Josephson array at offset charge 1/4 on the checkerboard lattice: moment bootstrap

On the infinite checkerboard lattice (a square lattice with both diagonals in every second square), each site has a phase θ and an integer charge n = −i∂/∂θ. A site has 4 square bonds and 2 diagonal bonds. With ν = n − 1/4 and θ_ij = θ_i − θ_j,
H = ½ Σ ν_i² − 0.05 Σ_square cos θ_ij − 0.1 Σ_diagonal cos θ_ij.
Bound the ground-state energy per site, e.

Bounds and proved ranges are rounded outwards (lower ends down, upper ends up). Gaps come from the rounded bounds.

A first lower bound is an uncertainty relation. Let C + iS = 0.05 Σ_square exp i(θ − θ_j) + 0.1 Σ_diagonal exp i(θ − θ_j) around a site, so that C² + S² ≤ 0.16. For A = ν − i(3/4)S, A†A ≥ 0 reads ν² ≥ ¾C − (9/16)S². A site's energy is at least ½ν² − ½C ≥ (9/32)C² − (1/8)C − 0.045, so e ≥ −53/900. Using instead ν² ≥ 1/16 and C ≤ 0.4 gives −0.16875.

Trial states give the upper bounds 0.03090 from a mean-field product with ⟨n⟩ = 0.03 and |⟨exp iθ⟩| = 0.24; 0.02710 from a product of clusters of 4 sites. A pair gas starts from n = 0 everywhere, with energy 0.03125. Exciting a bond to the normalized first-order correction to its two sites costs Δ = 1, with matrix element τ = 0.03536 and 0.05√2 on square and diagonal bonds. Let ψ be the square root of a distribution that excites disjoint bonds with weight y² each, y = 0.034 and 0.069. As ψ ≥ 0 and no off-diagonal element of H is positive, other hops can be dropped, and a bond that is excited with probability w adds at most w(Δ − 2τ/y). The monomer–dimer recursion gives w ≥ 0.001125 and 0.004652. With 2 and 1 bonds per site that adds at most −0.00731, so e ≤ 0.02394.

The bootstrap works with the moments of a large periodic lattice's ground state, which stays a ground state when averaged over the space group, complex conjugation and the global phase. Let 1 be a neighbour of site 0 across a square bond and 2 be a neighbour across a diagonal bond, with a prime for another such neighbour, and average over the choices. Products are Weyl-ordered. Then
e = ½⟨ν²⟩ − 0.1⟨cos(θ₀ − θ₁)⟩ − 0.1⟨cos(θ₀ − θ₂)⟩.
Minimizing this under constraints that the ground state obeys gives a lower bound. For any operators O, the matrix ⟨O†O′⟩ is positive (positivity), and ⟨[H, O]⟩ = 0 (stationarity). As no O can lower the energy, the matrix G(O, O′) = ½⟨O†[H, O′] + O′†[H, O]⟩ is positive too (stability). For example,
⟨[H, ν₀ exp i(θ₀ − θ₁)]⟩ = −0.025 − 0.075⟨cos(θ₁ − θ₁′)⟩ − 0.1⟨cos(θ₁ − θ₂)⟩ − ⟨ν₀ν₁ cos(θ₀ − θ₁)⟩ + ⟨ν₀² cos(θ₀ − θ₁)⟩ + 0.025⟨cos(2θ₀ − 2θ₁)⟩ + 0.075⟨cos(2θ₀ − θ₁ − θ₁′)⟩ + 0.1⟨cos(2θ₀ − θ₁ − θ₂)⟩ = 0
⟨[H, ν₀ exp i(θ₀ − θ₂)]⟩ = −0.05 − 0.1⟨cos(θ₁ − θ₂)⟩ − 0.05⟨cos(θ₂ − θ₂′)⟩ − ⟨ν₀ν₂ cos(θ₀ − θ₂)⟩ + ⟨ν₀² cos(θ₀ − θ₂)⟩ + 0.05⟨cos(2θ₀ − 2θ₂)⟩ + 0.1⟨cos(2θ₀ − θ₁ − θ₂)⟩ + 0.05⟨cos(2θ₀ − θ₂ − θ₂′)⟩ = 0
G(exp(iθ), exp(iθ)) = 1/2 + ⟨ν⟩
G(exp(−iθ), exp(−iθ)) = 1/2 − ⟨ν⟩
G(exp i(θ₀ − θ₁), exp i(θ₀ − θ₁)) = 1

The first rung is positivity for the operators 1, ν₀, and ν_j and exp ±iθ_0j for the 6 neighbours j of site 0. Later rungs add stationarity and stability, which grow with the moments in use, and these groups of operators (not counting any that the first rung has):
phases (23 operators): exp iθ within two steps
two-step (62 operators): exp iθ_ik for two-step paths ijk that contain site 0
doubles (12 operators): exp 2iθ_ij on bonds at site 0
kicks (76 operators): exp iθ_i times 1, ν_i, ν_j or exp iθ_ij, and adjoints, on the same bonds
currents (24 operators): ν_i exp ±iθ_ij there
integers: ⟨O†N(N − 1)O′⟩ is positive for phase factors O, as N = n₀ or n₀ + n_j is a whole number
Each dual certificate is checked in interval arithmetic. Its residual is controlled by a priori bounds from ⟨ν²⟩ ≤ 0.47, which holds because e is at most the energy of n = 0.

Each row keeps the earlier constraints. Where there was a choice, the first column shows the gap that each candidate would leave, and the best was taken. Gaps to 0.02394 are relative to the best trial state's gain over the state n = 0, which is 1/32 − 0.02394 = 0.00731.
gap if added | added | moments | largest matrix | e ≥ | gap | seconds (other candidates excluded)
– | first rung | 31 | 20 | −0.03190 | 764% | 0.02
phases 764%, two-step 657%, doubles 670%, kicks 517%, currents 520%, integers 478%, stationarity 764%, stability 764% | integers | 206 | 20 | −0.01101 | 478% | 0.06
phases 436%, two-step 345%, doubles 398%, kicks 142%, currents 133%, stationarity 350%, stability 478% | currents | 221 | 44 | 0.01423 | 133% | 0.1
phases 130%, two-step 88%, doubles 127%, kicks 129%, stationarity 127%, stability 133% | two-step | 1378 | 106 | 0.01750 | 88% | 3
phases 88%, doubles 86%, kicks 88%, stationarity 81%, stability 88% | stationarity | 1378 | 106 | 0.01803 | 81% | 3
phases 81%, doubles 75%, kicks 79%, stability 81% | doubles | 1488 | 118 | 0.01847 | 75% | 3
phases 75%, kicks 75%, stability 75% | phases | 1488 | 118 | 0.01847 | 75% | 4
kicks 75%, stability 75% | kicks | 1488 | 118 | 0.01847 | 75% | 4
– | stability | 1689 | 118 | 0.01847 | 75% | 6
The last rung has 77 stationarity equations. Its gap is 468% without integers, 115% without currents, 105% without two-step, 86% without stationarity, 79% without doubles and still 75% without any one of kicks, stability or phases.

Some optimal moments of the first and last rungs follow. They are uncertified, and quantities at an optimum use their unrounded values. Extremizing a moment on the last rung, with the energy held below the best trial state's, proves a range for it. A dash marks a first-rung moment that isn't in e, or a range that wasn't calculated.
moment | first rung | last rung | proved range
⟨ν⟩ | – | −0.20 | −0.27 to −0.08
⟨ν²⟩ | 0.06 | 0.12 | 0.07 to 0.19
⟨cos(θ₀ − θ₁)⟩ | 0.29 | 0.20 | 0.03 to 0.34
⟨cos(θ₀ − θ₂)⟩ | 0.343 | 0.232 | –
⟨ν₀ν₁⟩ | – | 0.031 | –
⟨cos(2θ₀ − 2θ₁)⟩ | – | 0.003 | –
The bounds leave open whether the mean charge ⟨n⟩ = ⟨ν⟩ + 1/4 is exactly 0. In all, 0.01847 ≤ e ≤ 0.02394.

With integers, currents, two-step, stationarity and doubles added, at other Josephson couplings:
factor | e ≥ | trial state's e | ⟨ν⟩
1/4 | 0.030754 | 0.030783 | −0.25012 to −0.24979
1/2 | 0.02911 | 0.02939 | −0.2511 to −0.2465
2 | −0.056 | −0.030 | −0.27 to 0.18
4 | −0.276 | −0.241 | −0.28 to 0.26